Lowest energy at 2 flux quanta per cell in a rectangular lattice with plane group p2mm

A spinless charge in the infinite plane has H = (−i∇ − A)² + V, with

V = −0.05 C₁ + 0.05 C₂
C₁ = cos x
C₂ = cos x cos y

The coordinates are the phases bᵢ·r of the cell's reciprocal basis, so ∇² = ∂x² + 0.5∂y², with energies in units of ħ²b₁²/2m. Reciprocal vectors G = (h, j) have integer entries, and |G|² = h² + 0.5j². Lengths are in units of 1/b₁. The field B = curl A is uniform, and B times the cell's area is 2π × 2. Bound the bottom E₀ of the spectrum.

Bounds are rounded outwards (lower ones down, upper ones up) unless marked ≈, and the factors exp(−X/2) and √(1 − exp(−X)) below are rounded up. Percentages come from the printed numbers.

The cell's area is 4π²/√0.5, so B ≈ 0.22507908, and without V the Landau levels are (2n + 1)B. Term by term, V ≥ v = −(0.05×1 + 0.05×1) = −0.1. Hence E₀ ≥ B + v ≥ 0.1250. By the diamagnetic inequality, E₀ is also at least its value with no field, which plane waves put above −0.0017. To mix the two, let K = (−i∇ − A)² ≥ B and write H = 0.9K + (0.1K + V). The bracket is at least the bottom of −0.1∇² + V, which plane waves put above −0.0181. So E₀ ≥ 0.9B − 0.0181 ≥ 0.1844, better than either.

Let P project on the lowest Landau level. It turns a wave exp(iG·r) into exp(−X/2) times a unitary, with X = |G|²/2B. These are the waves of V and V²:

wave | G² | sum of coefficients' sizes ≤ | X | exp(−X/2) ≤
C₁ | 1 | 1 | 2.22 | 0.330
C₂ | 1.5 | 1 | 3.3322 | 0.189
C₃ = cos y | 0.5 | 1 | 1.111 | 0.574
C₄ = cos 2y | 2 | 1 | 4.44 | 0.109
C₅ = cos 2x | 4 | 1 | 8.89 | 0.012
C₆ = cos 2x cos y | 4.5 | 1 | 10.0 | 0.007
C₇ = cos 2x cos 2y | 6 | 1 | 13.3 | 0.002

So ‖PVP‖ ≤ 0.05×0.33 + 0.05×0.189 = 0.02595. Each wave leaks out of the level with amplitude √(1 − exp(−X)), so the squared coupling to higher levels is at most (0.05×0.945 + 0.05×0.982)² ≤ 0.00929. It's also at most ‖PV²P‖, and
V² = 0.001875 − 0.0025 C₃ + 0.000625 C₄ + 0.001875 C₅ − 0.0025 C₆ + 0.000625 C₇
makes that at most 0.001875 + 0.0025×0.574 + 0.000625×0.109 + 0.001875×0.012 + 0.0025×0.007 + 0.000625×0.002 ≤ 0.00342. The two blocks of H are at least B − 0.02595 ≥ 0.19912 and 3B + v ≥ 0.57523. The 2×2 matrix with that diagonal and squared coupling 0.00342 gives E₀ ≥ 0.1902, the best so far. From above, the level's Gaussian state damps each wave by exp(−X). Centred at (0, 1)π, where C₁ ≈ 1.00 and C₂ ≈ −1.00, it gives E₀ ≤ 0.2179.

The unitaries for (1, 0) and (0, 1) commute up to exp(±2πi × 1/2), so they reduce to 2×2 clock and shift matrices, times phases exp(iθ₁) and exp(iθ₂). Now let P keep N levels. At each θ, Ritz's method gives an upper bound. Any E < (2N + 1)B + v is a lower one if no eigenvalue falls below it on subtracting [PV²P − (PVP)²]/[(2N + 1)B + v − E] (Schur). The best state's energy is stationary in θ, so a grid of half-spacing δ misses it by at most ½Σ|V(G)|(|h| + |j|)²δ² ≈ 0.125δ², an allowance that the lower bounds include.

N | (2N + 1)B + v | E₀ ≥ | E₀ ≤ | width/(B − E₀) | allowance for θ | time
1 | 0.58 | 0.2035 | 0.2087 | 29% | 0.00011 | 0.4 s
2 | 1.03 | 0.2064 | 0.2082 | 10% | 1.2×10⁻⁵ | 1.5 s
4 | 1.93 | 0.20697 | 0.20737 | 2.2% | 1.2×10⁻⁵ | 1.5 s
8 | 3.73 | 0.207046 | 0.207063 | 0.094% | 1.3×10⁻⁶ | 3.3 s
32 | 14.53 | 0.2070474 | 0.2070488 | 0.0078% | 1.3×10⁻⁶ | 15 s

So 0.2070474 ≤ E₀ ≤ 0.2070488, and the lattice lowers the energy by between 0.0180302 and 0.0180317. The lowest level's upper bound alone finds 91% of the proved 0.0180302. At other fields:

flux quanta | B | E₀ | B − E₀
0 | 0 | [−0.0017, −0.0016] | [0.0016, 0.0017]
1 | 0.11254 | [0.1040, 0.1041] | [0.0084, 0.0086]
2 | 0.22507908 | [0.2070474, 0.2070488] | [0.0180302, 0.0180317]
4 | 0.45016 | [0.4162, 0.4163] | [0.0338, 0.0340]